The best order of 6 unequal ions in a linear harmonic trap

6 classical particles move on the x axis: 3 of kind A (charge q = 1, trap energy 0.5x²), 2 of kind B (charge q = 2, trap energy 0.5x²) and 1 of kind C (charge q = 6, trap energy 0.5x²). A pair at distance r adds qq′/r. Find the order in the ground state, and enclose its energy E₀.

Bounds, including the cost of other orders, are rounded outwards (lower ones down, upper ones up), and the closest rival's energy down and its slack up. Percentages come from the printed bounds.

Clusters first. Write each trap energy as kx²/2. The k total 6, so Lagrange's identity bounds the trap energy below by Σ_pairs kk′r²/12, and each pair can be minimized alone.
pair | number | energy | best r | minimum
AA | 3 | (1/12)r² + 1/r | 1.817 | 0.8255
AB | 6 | (1/12)r² + 2/r | 2.289 | 1.3104
AC | 3 | (1/12)r² + 6/r | 3.302 | 2.7257
BB | 1 | (1/12)r² + 4/r | 2.884 | 2.0801
BC | 2 | (1/12)r² + 12/r | 4.16 | 4.3267
So E₀ ≥ 29.24. The sum of a triple's three such pair energies has the minimum (certified as below) AAA 2.763 (×1), AAB 3.736 (×6), AAC 6.569 (×3), BAB 4.953 (×3), BAC 8.542 (×6), BBC 11.466 (×1). Each pair lies in 4 triples, and dividing the total by 4 gives E₀ ≥ 30.61. The 15 clusters of 4, divided by 6, give 31.82. The 6 clusters of 5, divided by 4, give 32.96.

In a fixed order each pair energy is convex in x′ − x, so it lies above its tangent at trial positions, a constant force qq′/r². The particles then decouple. With G the net force on one from the others, minimizing kx²/2 − Gx gives E ≥ E_trial − Σ (kx − G)²/(2k) for that whole order. Take BBAAAC at −2.88, −1.44, −0.42, 0.33, 1.13, 3.28. For each later particle, a row gives the distance, the pair energy and the force on that particle.
B₁ | 1.44, 2.77778, 1.929 | 2.46, 0.81301, 0.3305 | 3.21, 0.62305, 0.1941 | 4.01, 0.49875, 0.1244 | 6.16, 1.94805, 0.3162
B₂ | 1.02, 1.96078, 1.9223 | 1.77, 1.12994, 0.6384 | 2.57, 0.77821, 0.3028 | 4.72, 2.54237, 0.5386
A₃ | 0.75, 1.33333, 1.7778 | 1.55, 0.64516, 0.4162 | 3.7, 1.62162, 0.4383
A₄ | 0.8, 1.25, 1.5625 | 2.95, 2.0339, 0.6895
A₅ | 2.15, 2.7907, 1.298
particle | G | kx | slack
B₁ | −2.8942 | −2.88 | 0.00010
B₂ | −1.4731 | −1.44 | 0.00055
A₃ | −0.3795 | −0.42 | 0.00082
A₄ | 0.3583 | 0.33 | 0.00040
A₅ | 1.1079 | 1.13 | 0.00024
C₆ | 3.2806 | 3.28 | 1.8×10⁻⁷
The rows' pair energies sum to 6.66064 + 6.4113 + 3.60011 + 3.2839 + 2.7907, and the trap adds 11.34430. The minimum for BBAAAC is therefore in [34.0888, 34.0910].

trial for BBAAAC | lower | upper | gap/E₀
equal spacing 1.2 from −3, matched to the equilibrium | 14 | 37 | 67%
equilibrium rounded to 0.1 | 33.91 | 34.12 | 0.62%
equilibrium rounded to 0.01 | 34.0888 | 34.0910 | 0.0065%
equilibrium rounded to 0.001 | 34.090705 | 34.090729 | 7.0×10⁻⁵%
Measured from the final upper bound, the cluster bounds leave 14%, 10%, 6.7% and 3.3%.

The closest rival, BAAABC, taken at −2.65, −1.41, −0.64, 0.09, 1.11, 3.51, has the unbalanced forces −0.011, 0.017, −0.056, 0.062, −0.02, −0.001, so it can't go below its energy less its slack, 34.492 − 0.004 = 34.488. Certifying all 30 orders (up to reflection) at their equilibria, in interval arithmetic, took 0.05 s. The table has the lowest 14 and the highest two.
rank | order | spacings | E, at least
1 | BBAAAC | 1.44, 1.03, 0.75, 0.80, 2.15 | 34.090726
2 | BAAABC | 1.24, 0.77, 0.74, 1.02, 2.40 | 34.491
3 | BABAAC | 1.24, 0.96, 0.96, 0.80, 2.15 | 34.631
4 | BAABAC | 1.24, 0.77, 0.94, 1.00, 2.17 | 34.760
5 | ABAABC | 1.01, 1.01, 0.74, 1.02, 2.40 | 35.79
6 | ABBAAC | 1.00, 1.22, 0.96, 0.80, 2.16 | 36.02
7 | ABABAC | 1.00, 1.02, 0.95, 1.00, 2.17 | 36.10
8 | AABABC | 0.84, 0.92, 0.96, 1.03, 2.40 | 36.48
9 | AAABBC | 0.84, 0.73, 0.91, 1.25, 2.39 | 36.76
10 | AABBAC | 0.83, 0.91, 1.18, 0.99, 2.17 | 36.84
11 | BAAACB | 1.24, 0.77, 0.75, 1.60, 1.97 | 38.63
12 | ACAABB | 1.43, 1.64, 0.77, 1.03, 1.43 | 39.28
13 | ACABAB | 1.42, 1.66, 0.99, 0.94, 1.23 | 39.95
14 | ABAACB | 1.00, 1.02, 0.76, 1.61, 1.96 | 40.03
29 | AACBBA | 0.82, 1.34, 1.78, 1.20, 0.96 | 44.22
30 | AABCBA | 0.81, 0.88, 1.73, 1.73, 0.95 | 44.67
The first equilibrium's energy is at most 34.090727. So 34.090726 ≤ E₀ ≤ 34.090727, and the ground state is BBAAAC. Any inequivalent order costs at least 0.40 more, about 1.2% of E₀.